Zero-point energy of HTeCl with the exact kinetic energy

In HTeCl, let ρ₁ and ρ₂ be the vectors from the central Te to H and Cl, in units of 1.666 and 2.364 Å, and θ the angle between them. Put uᵢ = 1/|ρᵢ|, zᵢ = 1 − uᵢ and d = cos θ + 0.07. With the commonest isotopes and the centre of mass removed, in cm⁻¹,

H = −6.026∇₁² − 0.08626∇₂² − (0.2162∇₁ + 0.1524∇₂)² + V₁ + V₂ + (6.026u₁² + 0.08626u₂²)(2850d² + 500d³) + W,
V₁ = 182000z₁² − 66000z₁³ + 60000z₁⁶,
V₂ = 300000z₂² − 614000z₂³ + 1×10⁸ z₂⁶,
W = 4600z₁z₂ + 6100z₁u₁d − 14000z₂u₁d.

The potential was fitted to B3LYP/def2-TZVPP gradients near equilibrium, except for the sixth powers, which were added to keep each Vᵢ above most of its quadratic term. The rounded numbers define H. Bound the lowest of its levels E₀ ≤ E₁ ≤ … with zero angular momentum. All claims are about this model, not about experiment.

Bounds, including any figure marked "at least", are rounded outwards (lower ones down, upper ones up), and the coefficients of inequalities in the safe direction. Gaps and percentages come from the printed bounds.

Three steps lead to a solvable operator below H. The term with the sum of gradients is the central Te atom's kinetic energy, which is nonnegative and is dropped. By Sturm's theorem V₁ ≥ 149000z₁² and V₂ ≥ 246000z₂². And completing squares, 4600z₁z₂ ≥ −702z₁² − 7540z₂², 6100z₁u₁d ≥ −6060z₁² − 255·6.026u₁²d² and −14000z₂u₁d ≥ −31900z₂² − 255·6.026u₁²d²; the bend on the other bond is lowered by the same 510d², to match.

At zero angular momentum ψ depends only on the lengths ρᵢ and on c = cos θ, and on ρ₁ρ₂ψ each −∇ᵢ² acts as −∂²/∂ρᵢ² + uᵢ²L², with L² = −∂_c(1 − c²)∂_c. What is left therefore separates, since both bonds see the same angular operator L² + 2340d² + 500d³. Its lowest levels λ are at least 47.46 and 142.72, as found in Legendre polynomials with the potential among high degrees replaced by its minimum.

Each bond is then a Kratzer problem k(−∂²/∂ρ² + λu²) + Dz², with levels D(1 − g/n²) for g = D/k and n = v + ½ + √(g + λ + ¼), v = 0, 1, …. For Te–H, k = 6.026 and D = 149000 − 702 − 6060 = 142238, so g ≈ 23604.0 and the lowest has n − √g ≈ 0.655191 and an energy of at least 1205.44. For Te–Cl, k = 0.08626 and D = 246000 − 7540 − 31900 = 206560, so g ≈ 2394620 and the lowest has n − √g ≈ 0.515416 and an energy of at least 137.53. Adding the two bonds' energies at the same λ, for quanta (v₁, v₂, angular), gives E₀ ≥ 1342.97 from (0, 0, 0), E₁ ≥ 1609.41 from (0, 1, 0), E₂ ≥ 1875.33 from (0, 2, 0) and E₃ ≥ 1915.09 from (0, 0, 1) (100 ms).

That bound on E₀ is 201.4 under the best upper bound below, or 13% of E₀. In the best trial state below (uncertified), the central atom's kinetic energy accounts for 24.5 of it, the lowered stretching curves for 109.1 and the cross terms for 58.6; the other 9.2 is gained by relaxing the state.

Temple's inequality needs a bound on E₁ above E₀ ≈ 1544.4, and 1609.41 leaves a margin of only 65. Call the separable operator H₀. The levels of H₀ + t(H − H₀) rise with t, so a lower bound at one t holds at all larger t, and for H. If at some t a level's Ritz value is under the known bound on the next, Lehmann's method bounds that level and all lower ones from below. Starting from the separable state (0, 2, 0), with 520 functions (31 s):

t | known | Ritz value of the level beneath, at this t | new bounds
0.86 | E₂ ≥ 1875.33 | 1862.4 | E₁ ≥ 1862.3

Now take ρ₁^173.6 exp(−173ρ₁) ρ₂^1656.6 exp(−1655ρ₂) (1 − cos θ)^28(1 + cos θ)^25 times a polynomial in ρ₁, ρ₂ and cos θ. All integrals are rational multiples of its norm (4.4 s). The Ritz energy ε is an upper bound, and with E₁ ≥ 1862.3 and the variance σ², Temple's lower bound is ε − σ²/(1862.3 − ε), provided that the denominator is positive.

degree | functions | ε | σ² | Temple's bound | gap/E₀
0 | 1 | 1552 | 6041 | 1532 | 1.3%
2 | 10 | 1544.9 | 1133 | 1541.2 | 0.24%
4 | 35 | 1544.42 | 34.35 | 1544.30 | 0.0078%
6 | 84 | 1544.4041 | 2.865 | 1544.3949 | 0.00060%
8 | 165 | 1544.40335 | 0.2783 | 1544.40247 | 5.7×10⁻⁵%
10 | 286 | 1544.40330 | 0.03324 | 1544.40319 | 7.1×10⁻⁶%

So 1544.40319 ≤ E₀ ≤ 1544.40330 for HTeCl. The harmonic frequencies of this H are 2103.1, 653.4 and 360.7, and half their sum, 1558.6, is too high by at least 14. The best state has ⟨z₁⟩ = 0.00909, ⟨z₂⟩ = 0.00140 and ⟨d⟩ = −0.0039, uncertified.

Gaps and ratios use the printed bounds unless stated. Intermediate decimals and uncertified values are each rounded from full precision, but the half sum and the gain from relaxing use the printed ones. The final lower bound is the row of degree 10.